Sturmian bounds for H₁₂¹¹⁺ as a staggered pentagonal dumbbell

Nucleus 1 (charge 1) is at (0,0,0.72); nucleus 2 (charge 1) is at (0,0,−0.72); nuclei 3–7 (charge 1) are at height z = 1.44, 1.02 from the z axis, at azimuths 0°, 72°, …, 288°; nuclei 8–12 (charge 1) are at height z = −1.44, 1.02 from the z axis, at azimuths 36°, 108°, …, 324°. They are held fixed. An electron in ℝ³, at distances r₁, …, r₁₂ from them, has H = −½Δ − 1/r₁ − … − 1/r₁₂ in atomic units. We enclose its ground energy E.

Bounds are rounded outwards (lower ones down, upper ones up), and the ratios Mv/v up for E's lower bound and down for its upper one. Gaps and percentages of −E come from the printed bounds.

The point group D₅d makes the sites within {1,2} and {3–12} equivalent. The table gives the distances Rᵢⱼ, the potential of the other charges Zⱼ, and ⟨H⟩ (rounded up) in each nucleus's own 1s orbital. Distances, overlaps and matrices are shown rounded, but used unrounded.
site | to 1,2 | to 3–12 | Σ Zⱼ/Rᵢⱼ | 1s energy
1 | 1.44 | 1.25 (×5), 2.39 (×5) | 6.79 | −6.39
3 | 1.25, 2.39 | 1.20 (×2), 1.94 (×2), 2.95 (×2), 3.32 (×2), 3.53 | 5.48 | −5.41
Site 1 gives E ≤ −6.39, and merging all 12 units of charge gives E ≥ −72.

In the inner product of −½Δ + k²/2, k/rᵢ = Σₙ Pᵢₙ/n, where Pᵢₙ projects on the n² Sturmians of shell n about site i (hydrogen orbitals, all with exponent k). So H ≥ −k²/2 exactly when K = Σ ZᵢPᵢₙ/n is at most k (Birman–Schwinger). Past shell N, replacing 1/n by 1/(N+1) raises K and gives a lower bound on E, while replacing it by 0 gives an upper bound. As Σₙ Pᵢₙ = 1, either leaves a finite matrix.

For N = 1, K ≤ 6 + ½Σ ZᵢPᵢ₁, and that sum's nonzero eigenvalues are those of Mᵢⱼ = S(Rᵢⱼ)Zⱼ, with the overlap S(R) = (1+kR)e^(−kR). For a positive v, the top one lies between the least and greatest (Mv)ᵢ/vᵢ (Collatz–Wielandt). At k = 6.6, S(1.20) = 0.0033, S(1.25) = 0.0024, S(1.44) = 0.00078 and the rest are under 0.0005. With v = 1 the greatest ratio is 1.013. So K ≤ 6 + 1.013/2 ≤ 6.6, and E ≥ −21.78.
For the upper bound, K ≥ Σ ZᵢPᵢ₁. At k = 2.15, S(1.20) = 0.272, S(1.25) = 0.252, S(1.44) = 0.185, S(1.94) = 0.080, S(2.39) = 0.036, S(2.95) = 0.013, S(3.32) = 0.0065 and S(3.53) = 0.0043. Here are M, with its columns summed over equivalent sites, and a v:
M | 1,2 | 3–12 | v | Mv/v
1 | 1.185 | 1.438 | 10 | 2.191
3 | 0.288 | 1.746 | 7 | 2.157
So K reaches 2.157 ≥ 2.15, and E ≤ −2.31125.

More shells, with k tuned, give these bounds in interval arithmetic. Only functions invariant under D₅d are needed, as the ground state is positive.
N | functions | tail 12/(N+1) | lower | upper | gap/(−E) | time
1 | 2 | 6 | −21.2 | −2.3 | 263% | 20 ms
2 | 7 | 4 | −11.3 | −3.7 | 106% | 10 ms
3 | 16 | 3 | −8.49 | −4.98 | 49% | 10 ms
4 | 30 | 12/5 | −7.66 | −5.90 | 25% | 20 ms
6 | 78 | 12/7 | −7.23 | −6.90 | 4.6% | 20 ms
8 | 162 | 4/3 | −7.189 | −7.146 | 0.60% | 50 ms
12 | 473 | 12/13 | −7.1809 | −7.1721 | 0.12% | 0.2 s
16 | 1040 | 12/17 | −7.1791 | −7.1749 | 0.059% | 1.2 s
20 | 1940 | 4/7 | −7.1784 | −7.1761 | 0.032% | 4.8 s
From N = 12 to 20 the gap falls like N^−2.6. The upper bound passes site 1's −6.39 by N = 6. An uncertified Ritz calculation in 552 Gaussians gives −7.1775.

A cut only misprices the weight beyond it. Here, uncertified, are the N = 20 trial state's weights ⟨Pᵢₙ⟩ in percent, the Gaussians' ⟨1/rᵢ⟩ = −∂E/∂Zᵢ, and the same derivative of the N = 2 lower bound.
site | n=1 | 2 | 3 | 4 | 5 | 6 | n>6 | ⟨1/rᵢ⟩ | at N=2
1 | 22.3 | 27.6 | 19.2 | 16.2 | 10.6 | 3.3 | 0.8 | 1.08 | 1.94
3 | 3.0 | 10.6 | 20.8 | 22.0 | 15.4 | 12.9 | 15.3 | 0.612 | 1.66
So ⟨−½Δ⟩ ≈ −7.178 + 2×1.08 + 10×0.612 ≈ 1.1. Cutting only some sites from 12 shells to 2 drops the lower bound from −7.181 to −10.45 for {3–12} (46% of −E) and −7.356 for {1,2} (2.4%).

Taking one nucleus away, with the others fixed, releases its repulsion less the rise in E:
removed | N | new E | repulsion lost | net energy released
1 | 13 | [−6.4457, −6.4376] | [6.7923, 6.7924] | [6.051, 6.062]
3 | 7 | [−6.70, −6.59] | [5.4826, 5.4827] | [4.89, 5.01]
Losing nucleus 1 provably releases most among these.